Mean inverse distances in the exact ground state of masses 3, 1 and ∞ and charges −3/4, −1 and 20

In the 3D continuum (ħ = 1), three particles with masses 3, 1 and ∞ and charges −3/4, −1 and 20 have
H = p₁²/6 + p₂²/2 + 3/(4r₁₂) − 15/r₁₃ − 20/r₂₃.
E is the bottom of the spectrum, with particle 3 fixed. Bound ⟨1/r₁₂⟩ and ⟨1/r₂₃⟩ in the ground state.

Final and intermediate bounds are rounded outwards (lower ones down, upper ones up), with their coefficients rounded in the safe direction. Percentages come from the printed numbers.

1. A trial state. Any state's mean energy bounds E from above. Put r₁₂ = x + y, r₁₃ = x + z, r₂₃ = y + z, with volume r₁₂r₁₃r₂₃ dx dy dz. For the weight exp(−αx − βy − γz), let Π = αβγ. In units of 1/Π³, the overlap (the integral of 1) is 2(α + β + γ)(αβ + αγ + βγ) − 4Π, and the integral of 1/r₁₂ is 2α²β² + (α + β + γ)Π. By parts, ψ = e^(−F) has ⟨p²⟩ = ⟨∇²F⟩/2. Take ψ = exp(−7r₁₃/2 − 3r₂₃/2).
ψ² has (α, β, γ) = (7, 3, 10), Π = 210 and overlap 2·20·121 − 4·210 = 4000. 1/r₁₂ gives 2·21² + 4200 = 5082, 1/r₁₃ gives 2·70² + 4200 = 14000 and 1/r₂₃ gives 2·30² + 4200 = 6000.
Then p₁² gives (7/2)·14000 = 49000 and p₂² gives (3/2)·6000 = 9000. The kinetic energy is (1/6)·49000 + (1/2)·9000 = 38000/3 and the net attraction is −(3/4)·5082 + 15·14000 + 20·6000 = 652377/2.
Multiplying the exponents by λ gives ⟨H⟩ ≤ 3.16667λ² − 81.5471λ. At λ ≈ 12.88, E ≤ −81.5471²/(4·3.16667) ≤ −524.99. That's below the threshold −675/2, so a ground state exists.

2. Bazley's bound. Without 3/(4r₁₂) the ground state is exp(−45r₁₃ − 20r₂₃), at −675/2 − 200 = −1075/2, and the next level is 150 higher. The bare ground state has ⟨r₁₂⟩ = 3/90 + 3/40 − (3·45² + 7·45·20 + 3·20²)/(2·65³) ≤ 0.08362, so by Cauchy–Schwarz 3/(4r₁₂) is at least (3/4)/0.08362 times its projector. That lifts this one state and leaves the next level where it is.
E ≥ −1075/2 + min((3/4)/0.08362, 150) ≥ −528.54.

3. Varying the repulsion. The ground state is a trial state for H + s/r₁₂, so a lower bound L on that gives s⟨1/r₁₂⟩ ≥ L + 524.99.
s = −0.75: L = −1075/2 = −537.5, so ⟨1/r₁₂⟩ ≤ 16.7.
s = −0.375: L = −1075/2 + min((3/8)/0.08362, 150) ≥ −533.02, so ⟨1/r₁₂⟩ ≤ 21.5.
s = 5.65: L = −1075/2 + min(6.4/0.08362, 150) ≥ −460.97, so ⟨1/r₁₂⟩ ≥ 11.3.
s = 11.25: L = −1075/2 + min(12/0.08362, 150) ≥ −394.00, so ⟨1/r₁₂⟩ ≥ 11.6.
s = 17.25: L = −1075/2 + min(18/0.08362, 150) = −387.5, so ⟨1/r₁₂⟩ ≥ 7.97.

4. Varying particle 2's attraction. The same works for H + s/r₂₃. For 1s exponents a and b, ⟨r₁₂⟩ = 3/(2a) + 3/(2b) − (3a² + 7ab + 3b²)/(2(a + b)³).
s = −5: the exponent becomes 25 and ⟨r₁₂⟩ ≤ 0.07027; L = −675/2 − 25²/2 + min((3/4)/0.07027, 234.375) ≥ −639.33, so ⟨1/r₂₃⟩ ≤ 22.9.
s = −3: the exponent becomes 23 and ⟨r₁₂⟩ ≤ 0.07485; L = −675/2 − 23²/2 + min((3/4)/0.07485, 198.375) ≥ −591.98, so ⟨1/r₂₃⟩ ≤ 22.4.
s = 3: the exponent becomes 17 and ⟨r₁₂⟩ ≤ 0.09578; L = −675/2 − 17²/2 + min((3/4)/0.09578, 108.375) ≥ −474.17, so ⟨1/r₂₃⟩ ≥ 16.9.
s = 5: the exponent becomes 15 and ⟨r₁₂⟩ ≤ 0.1068; L = −675/2 − 15²/2 + min((3/4)/0.1068, 84.375) ≥ −442.98, so ⟨1/r₂₃⟩ ≥ 16.4.

5. The virial theorem. The kinetic energy is T = −E ≥ 524.99, and dilating the bare bound −1075/2 limits the attraction to 2√((1075/2)T). The repulsion is the attraction less 2T, and that limit falls for T > 1075/8, so ⟨1/r₁₂⟩ ≤ 2(√((1075/2)·524.99) − 524.99)/(3/4) ≤ 16.6.

Result: 11.6 ≤ ⟨1/r₁₂⟩ ≤ 16.6 and 16.9 ≤ ⟨1/r₂₃⟩ ≤ 22.4. The trial state has 16.4 and 19.3, and the widths are 30.5% and 28.5% of those, against 0.68% for the energy. A large basis gives 16.4 and 19.5 (uncertified).

Second case. Three particles with masses 3, 1 and ∞ and charges −3/2, −1 and 20 have
H = p₁²/6 + p₂²/2 + 3/(2r₁₂) − 30/r₁₃ − 20/r₂₃.

1. A trial state. Take ψ = exp(−5r₁₃/2 − r₂₃/2).
ψ² has (α, β, γ) = (5, 1, 6), Π = 30 and overlap 2·12·41 − 4·30 = 864. 1/r₁₂ gives 2·5² + 360 = 410, 1/r₁₃ gives 2·30² + 360 = 2160 and 1/r₂₃ gives 2·6² + 360 = 432.
Then p₁² gives (5/2)·2160 = 5400 and p₂² gives (1/2)·432 = 216. The kinetic energy is (1/6)·5400 + (1/2)·216 = 1008 and the net attraction is −(3/2)·410 + 30·2160 + 20·432 = 72825.
Multiplying the exponents by λ gives ⟨H⟩ ≤ 1.166667λ² − 84.28819λ. At λ ≈ 36.12, E ≤ −84.28819²/(4·1.166667) ≤ −1522.39. That's below the threshold −1350, so a ground state exists.

2. Bazley's bound. Without 3/(2r₁₂) the ground state is exp(−90r₁₃ − 20r₂₃), at −1350 − 200 = −1550, and the next level is 150 higher. The bare ground state has ⟨r₁₂⟩ = 3/180 + 3/40 − (3·90² + 7·90·20 + 3·20²)/(2·110³) ≤ 0.07736, so by Cauchy–Schwarz 3/(2r₁₂) is at least (3/2)/0.07736 times its projector.
E ≥ −1550 + min((3/2)/0.07736, 150) ≥ −1530.62.

3. Varying the repulsion. The ground state is a trial state for H + s/r₁₂, so a lower bound L on that gives s⟨1/r₁₂⟩ ≥ L + 1522.39.
s = −1.5: L = −1550, so ⟨1/r₁₂⟩ ≤ 18.5.
s = −0.75: L = −1550 + min((3/4)/0.07736, 150) ≥ −1540.31, so ⟨1/r₁₂⟩ ≤ 23.9.
s = 4.7: L = −1550 + min(6.2/0.07736, 150) ≥ −1469.86, so ⟨1/r₁₂⟩ ≥ 11.1.
s = 9.5: L = −1550 + min(11/0.07736, 150) ≥ −1407.81, so ⟨1/r₁₂⟩ ≥ 12.0.
s = 14.5: L = −1550 + min(16/0.07736, 150) = −1400, so ⟨1/r₁₂⟩ ≥ 8.44.

4. Varying particle 2's attraction. The same works for H + s/r₂₃.
s = −8: the exponent becomes 28 and ⟨r₁₂⟩ ≤ 0.05676; L = −1350 − 28²/2 + min((3/2)/0.05676, 294) ≥ −1715.58, so ⟨1/r₂₃⟩ ≤ 24.2.
s = −4: the exponent becomes 24 and ⟨r₁₂⟩ ≤ 0.06528; L = −1350 − 24²/2 + min((3/2)/0.06528, 216) ≥ −1615.03, so ⟨1/r₂₃⟩ ≤ 23.2.
s = 4: the exponent becomes 16 and ⟨r₁₂⟩ ≤ 0.09567; L = −1350 − 16²/2 + min((3/2)/0.09567, 96) ≥ −1462.33, so ⟨1/r₂₃⟩ ≥ 15.0.
s = 8: the exponent becomes 12 and ⟨r₁₂⟩ ≤ 0.1265; L = −1350 − 12²/2 + min((3/2)/0.1265, 54) ≥ −1410.15, so ⟨1/r₂₃⟩ ≥ 14.0.

5. The virial theorem. The kinetic energy is T = −E ≥ 1522.39, and dilating the bare bound −1550 limits the attraction to 2√(1550T). The repulsion is the attraction less 2T, and that limit falls for T > 775/2, so ⟨1/r₁₂⟩ ≤ 2(√(1550·1522.39) − 1522.39)/(3/2) ≤ 18.4.

Result: 12.0 ≤ ⟨1/r₁₂⟩ ≤ 18.4 and 15.0 ≤ ⟨1/r₂₃⟩ ≤ 23.2. The trial state has 17.1 and 18.1, and the widths are 37.4% and 45.3% of those, against 0.54% for the energy. A large basis gives 17.6 and 18.7 (uncertified).

Third case. Three particles with masses 3, 1 and ∞ and charges −2, −1 and 20 have
H = p₁²/6 + p₂²/2 + 2/r₁₂ − 40/r₁₃ − 20/r₂₃.

1. A trial state. Take ψ = exp(−13r₁₃/2 − r₂₃).
ψ² has (α, β, γ) = (13, 2, 15), Π = 390 and overlap 2·30·251 − 4·390 = 13500. 1/r₁₂ gives 2·26² + 11700 = 13052, 1/r₁₃ gives 2·195² + 11700 = 87750 and 1/r₂₃ gives 2·30² + 11700 = 13500.
Then p₁² gives (13/2)·87750 = 570375 and p₂² gives 13500. The kinetic energy is (1/6)·570375 + (1/2)·13500 = 203625/2 and the net attraction is −2·13052 + 40·87750 + 20·13500 = 3753896.
Multiplying the exponents by λ gives ⟨H⟩ ≤ 7.541667λ² − 278.0663λ. At λ ≈ 18.44, E ≤ −278.0663²/(4·7.541667) ≤ −2563.12. That's below the threshold −2400, so a ground state exists.

2. Bazley's bound. Without 2/r₁₂ the ground state is exp(−120r₁₃ − 20r₂₃), at −2400 − 200 = −2600, and the next level is 150 higher. The bare ground state has ⟨r₁₂⟩ = 3/240 + 3/40 − (3·120² + 7·120·20 + 3·20²)/(2·140³) ≤ 0.07635, so by Cauchy–Schwarz 2/r₁₂ is at least 2/0.07635 times its projector.
E ≥ −2600 + min(2/0.07635, 150) ≥ −2573.81.

3. Varying the repulsion. The ground state is a trial state for H + s/r₁₂, so a lower bound L on that gives s⟨1/r₁₂⟩ ≥ L + 2563.12.
s = −2: L = −2600, so ⟨1/r₁₂⟩ ≤ 18.5.
s = −1: L = −2600 + min(1/0.07635, 150) ≥ −2586.91, so ⟨1/r₁₂⟩ ≤ 23.8.
s = 4.5: L = −2600 + min(6.5/0.07635, 150) ≥ −2514.87, so ⟨1/r₁₂⟩ ≥ 10.7.
s = 9: L = −2600 + min(11/0.07635, 150) ≥ −2455.93, so ⟨1/r₁₂⟩ ≥ 11.9.
s = 14: L = −2600 + min(16/0.07635, 150) = −2450, so ⟨1/r₁₂⟩ ≥ 8.08.

4. Varying particle 2's attraction. The same works for H + s/r₂₃.
s = −9: the exponent becomes 29 and ⟨r₁₂⟩ ≤ 0.05364; L = −2400 − 29²/2 + min(2/0.05364, 315.375) ≥ −2783.22, so ⟨1/r₂₃⟩ ≤ 24.5.
s = −5: the exponent becomes 25 and ⟨r₁₂⟩ ≤ 0.06167; L = −2400 − 25²/2 + min(2/0.06167, 234.375) ≥ −2680.07, so ⟨1/r₂₃⟩ ≤ 23.4.
s = 5: the exponent becomes 15 and ⟨r₁₂⟩ ≤ 0.1011; L = −2400 − 15²/2 + min(2/0.1011, 84.375) ≥ −2492.72, so ⟨1/r₂₃⟩ ≥ 14.0.
s = 9: the exponent becomes 11 and ⟨r₁₂⟩ ≤ 0.1372; L = −2400 − 11²/2 + min(2/0.1372, 45.375) ≥ −2445.93, so ⟨1/r₂₃⟩ ≥ 13.0.

5. The virial theorem. The kinetic energy is T = −E ≥ 2563.12, and dilating the bare bound −2600 limits the attraction to 2√(2600T). The repulsion is the attraction less 2T, and that limit falls for T > 650, so ⟨1/r₁₂⟩ ≤ 2(√(2600·2563.12) − 2563.12)/2 ≤ 18.4.

Result: 11.9 ≤ ⟨1/r₁₂⟩ ≤ 18.4 and 14.0 ≤ ⟨1/r₂₃⟩ ≤ 23.4. The trial state has 17.8 and 18.4, and the widths are 36.5% and 51.1% of those, against 0.42% for the energy. A large basis gives 17.5 and 18.2 (uncertified).